BeB⁸⁺ at a bond length of 0.3: a lower bound from the local energy, built term by term

An electron moves around two fixed nuclei on the z axis: A, of charge 5, at z = −0.15, and B, of charge 4, at z = 0.15. The boron nucleus is A, not B. The electron's distances are a from A and b from B. E is the ground-state energy. In atomic units, without the constant Coulomb energy between A and B,
  H = −∇²/2 + V, with V = −5/a − 4/b.
A large variational calculation gives E ≈ −26.5872 (computed), and the continuum starts at 0. The task is to prove a lower bound without a basis set.

Use the prolate spheroidal coordinates λ = 10(a + b)/3 and μ = 10(a − b)/3, and let p = λ² − μ², so that λ ≥ 1, −1 ≤ μ ≤ 1 and V = 20μ/(3p) − 60λ/p. The lowest state is unique and has no nodes, so it is a function of λ and μ. With Δ = ∇²,
  |∇λ|² = 400(λ² − 1)/(9p), |∇μ|² = 400(1 − μ²)/(9p), ∇λ·∇μ = 0, Δλ = 800λ/(9p), Δμ = −800μ/(9p).

The local energy of φ = exp(−S) is
  W = Hφ/φ = V + ΔS/2 − |∇S|²/2.
For any state ψ of this form, integration by parts gives ⟨ψ|H − W|ψ⟩ = ∫|∇ψ − ψ∇φ/φ|²/2 ≥ 0, so E ≥ inf W (Barta's inequality). Here S must be finite inside the region. It may have cusps, but no kink across a surface, which would add a delta function to W. W is concave in the coefficients of S, so optimizing them is a convex problem with one constraint for each configuration, and only a few constraints are active. Adding a multiple of f to S changes W at the rate Δf/2 − ∇S·∇f. It can raise the best bound by at most its coefficient times the sum of these rates, weighted by the active constraints' Lagrange multipliers. Limits are for ε → 0⁺. Where W diverges, the constraint is that its leading coefficient is not negative, and the rates are those of that coefficient. The rates use the printed coefficients. Multipliers and optimized values are only computed. The multipliers add up to 1, apart from those where W diverges, and negligible ones are left out. “Proved” means that W ≥ the bound, with its denominators cleared, was verified rigorously for all configurations by Bernstein subdivision. Proved bounds are rounded down, and the gaps and their percentages come from the bounds and E as printed.

Start with S = αλ + βμ, for which
  W = −200α²(λ² − 1)/(9p) − 200β²(1 − μ²)/(9p) + 20(20α − 27)λ/(9p) + 20(3 − 20β)μ/(9p).
With β = 0.15 and α = 1.35, E ≥ −40.5 is proved, which leaves a gap of 14 to the computed E.
At the optimum, the active constraints are:
  (1) λ = 3, μ = 1 (on the axis, 0.30 from B): W = −200α²/9 + 50α/3 − 50β/9 − 65/3, multiplier 1
  (2) λ = 1, μ = ε − 1 (at A): εW → 200α/9 + 200β/9 − 100/3, multiplier 1.1
  (3) λ = 1 + ε, μ = 1 (at B): εW → 200α/9 − 200β/9 − 80/3, multiplier 0.85
Constraint (1) lies on μ = 1, where
  W = −200α²/9 + 20(3 − 20β)/(9(λ² − 1)) + 20(20α − 27)λ/(9(λ² − 1)).

Each new term comes from a scan of simple ones, with constants sized from the variational wave function. Every candidate in turn is added, with all the coefficients roughly optimized, and one is picked by how much of the gap it closes, with a penalty for a long Δf. The other candidates shown are sampled afterwards, favouring those that gain, but leaving out any that beat it or nearly tie. Pairs of the candidates shown are tried too, though some may be skipped. A pair is kept only if it looks clearly better than those tried that include the term picked and have no tiny coefficient. The search also tries dropping a term that it added earlier, or changing any constant in it. These tries are reported only when they are adopted.

Round 1. About 35 candidates are tried for a term γf, including these:
  f = λ², Δf = 800(3λ² − 1)/(9p). It makes ε²W → −800γ²/9 at λ = 1/ε + 1, μ = 0, so γ = 0.
  f = μ², Δf = 800(1 − 3μ²)/(9p).
  f = μ⁴/λ², Δf = 800(2μ²/λ² − μ⁴/λ⁴ − 3μ⁴/λ²)/(3p).
  f = ln(3 − μ²), Δf = (800(3μ² − 1)/(3 − μ²) + 1600(μ⁴ − μ²)/(3 − μ²)²)/(9p).
With all the coefficients optimized again:
  f | rates at (1), (2), (3) | weighted sum | best γ | bound
  μ² | −11, −44, −44 | −97 | −0.21 | −27.5
  μ⁴/λ² | 2.4, −130, −130 | −250 | −0.23 | −33.6
  ln(3 − μ²) | 5.6, 22, 22 | 49 | 0.53 | −28.2
Keep μ², so that S = αλ + βμ + γμ².
With γ = −0.205, β = 0.186 and α = 1.01, E ≥ −27.53 is proved, which leaves a gap of 0.94.
At the optimum, the active constraints are:
  (1) λ = 1.61, μ = −0.53 (0.16 from A): multiplier 0.86
  (2) λ = 1.6, μ = 0.986 (0.092 from B): multiplier 0.14

Round 2. About 30 candidates are tried for a term δf, including these:
  f = ln(10 + λ²), Δf = (800(3λ² − 1)/(10 + λ²) + 1600(λ² − λ⁴)/(10 + λ²)²)/(9p).
  f = ln(2 + μ), Δf = (400(μ² − 1)/(2 + μ)² − 800μ/(2 + μ))/(9p).
  f = 1/(4 − μ), Δf = (800(1 − μ²)/(4 − μ)³ − 800μ/(4 − μ)²)/(9p).
  f = μ/(0.5 + λ), Δf = (−800μ/(0.5 + λ) − 800λμ/(0.5 + λ)² + 800μ(λ² − 1)/(0.5 + λ)³)/(9p).
With all the coefficients optimized again:
  f | rates at (1), (2) | weighted sum | best δ | bound
  ln(10 + λ²) | 1.4, 2.2 | 1.5 | 0.35 | −27.00
  ln(2 + μ) | −0.060, −9.2 | −1.3 | −0.25 | −27.24
  1/(4 − μ) | 0.37, −3.0 | −0.10 | −3.2 | −27.37
  μ/(0.5 + λ) | 0.46, −8.6 | −0.81 | −0.036 | −27.50
Keep ln(10 + λ²), so that S = αλ + βμ + γμ² + δ ln(10 + λ²).
With δ = 0.35, γ = −0.2, β = 0.183 and α = 0.921, E ≥ −27.01 is proved, which leaves a gap of 0.42.
At the optimum, the active constraints are:
  (1) λ = 2.22, μ = −0.53 (0.25 from A): multiplier 0.67
  (2) λ = 1.2, μ = −0.53 (0.10 from A): multiplier 0.29
  (3) λ = 1.2, μ = 1 (on the axis, 0.030 from B): multiplier 0.04

Round 3. About 30 candidates are tried for a term ηf, including these:
  f = μ²/(1 + μ²), Δf = (800(1 − 3μ²)/(1 + μ²) + 800(7μ⁴ − 5μ²)/(1 + μ²)² + 3200(μ⁴ − μ⁶)/(1 + μ²)³)/(9p).
  f = ln(5 + λ²), Δf = (800(3λ² − 1)/(5 + λ²) + 1600(λ² − λ⁴)/(5 + λ²)²)/(9p).
  f = ln(0.3 + μ²), Δf = (800(1 − 3μ²)/(0.3 + μ²) + 1600(μ⁴ − μ²)/(0.3 + μ²)²)/(9p).
  f = 1/λ², Δf = 800(1/λ² − 3/λ⁴)/(9p).
  f = ln(2 + μ).
  f = μ⁵, Δf = 4000(2μ³ − 3μ⁵)/(9p).
  f = ln(λ² + μ²), Δf = 800(2 + λ² + μ²)/(9(λ² + μ²)²).
With all the coefficients optimized again:
  f | rates at (1), (2), (3) | weighted sum | best η | bound
  μ²/(1 + μ²) | −1.0, −4.0, −51 | −3.9 | −0.033 | −26.90
  ln(5 + λ²) | −7.70, 12.3, 32.5 | −0.29 | −0.066 | −27.00
  ln(0.3 + μ²) | −3.9, −16, −160 | −14 | −0.0090 | −26.90
  1/λ² | 7.8, −9.4, −25 | 1.5 | no gain (meaning under about 1% of what is left to gain)
  ln(2 + μ) | 0.0089, 0.036, −34 | −1.3 | −0.25 | −26.72
  μ⁵ | −9.3, −37, −510 | −37 | −0.0088 | −26.85
  ln(λ² + μ²) | −20.5, 39.2, −10.3 | −2.8 | no gain
Keep ln(2 + μ), so that S = αλ + βμ + γμ² + δ ln(10 + λ²) + η ln(2 + μ).
With η = −0.25, δ = 0.36, γ = −0.2343, β = 0.308 and α = 0.9097, E ≥ −26.723 is proved, which leaves a gap of 0.14.
At the optimum, the active constraints are:
  (1) λ = 2.23, μ = −0.45 (0.27 from A): multiplier 0.64
  (2) λ = 1.2, μ = 0.68 (0.078 from B): multiplier 0.16
  (3) λ = 1.2, μ = −0.45 (0.11 from A): multiplier 0.15
  (4) λ = 2.2, μ = −1 (on the axis, 0.18 from A): multiplier 0.03
  (5) λ = 1.2, μ = −1 (on the axis, 0.030 from A): multiplier 0.02
Constraint (4) lies on μ = −1, where
  W = 400δ/(9(10 + λ²)) + 800δλ²/(9(10 + λ²)(λ² − 1)) − 800δλ²/(9(10 + λ²)²) + 20(20β − 40γ + 20η − 3)/(9(λ² − 1)) + 20(20α − 27)λ/(9(λ² − 1)) − 200(α + 2δλ/(10 + λ²))²/9.

Round 4. About 30 candidates are tried for a term ζf, including these:
  f = λ². It makes ε²W → −800ζ²/9 at λ = 1/ε + 1, μ = 0, so ζ = 0.
  f = μ⁵.
  f = μ⁴, Δf = 1600(3μ² − 5μ⁴)/(9p).
  f = ln(5 + λ²).
  f = ln(λ² + μ²).
One more from the sample is left out, because its weighted sum of rates is unreliable.
With all the coefficients optimized again:
  f | rates at (1), (2), (3), (4), (5) | weighted sum | best ζ | bound
  μ⁵ | −6.5, 47, −25, 58, 510 | 12 | 0.0044 | −26.672
  μ⁴ | 8.5, 32, 33, −46, −400 | 6.1 | 0.0017 | −26.714
  ln(5 + λ²) | −7.53, 14.7, 11.6, −8.74, 32.7 | −0.34 | −0.073 | −26.709
  ln(λ² + μ²) | −20, 25, 43, −24, −9.9 | −3.3 | no gain
Keep μ⁵, so that S = αλ + βμ + γμ² + δ ln(10 + λ²) + η ln(2 + μ) + ζμ⁵.
With ζ = 0.0044, η = −0.34, δ = 0.37, γ = −0.2458, β = 0.3544 and α = 0.9058, E ≥ −26.675 is proved, which leaves a gap of 0.088.

So far, S = 0.9058λ + 0.3544μ − 0.2458μ² + 0.37 ln(10 + λ²) − 0.34 ln(2 + μ) + 0.0044μ⁵
gives E ≥ −26.675. The gap is 0.63% of the first one, and 0.33% of the binding energy. Optimized, all the terms give −26.672, and leaving out one that was added earlier would give:
  without μ²: −27.62
  without ln(10 + λ²): −27.19
  without ln(2 + μ): −26.85

The search went further. Those steps are left out, as each gained little or was not proved, but they did lead to a better bound. The best one proved is E ≥ −26.665, which leaves a gap of 0.078, and comes from
  S = 0.9185λ + 0.3487μ − 0.2436μ² + 0.44 ln(10 + λ²) − 0.328 ln(2 + μ) + 0.004μ⁵ − 0.07 ln(5 + λ²).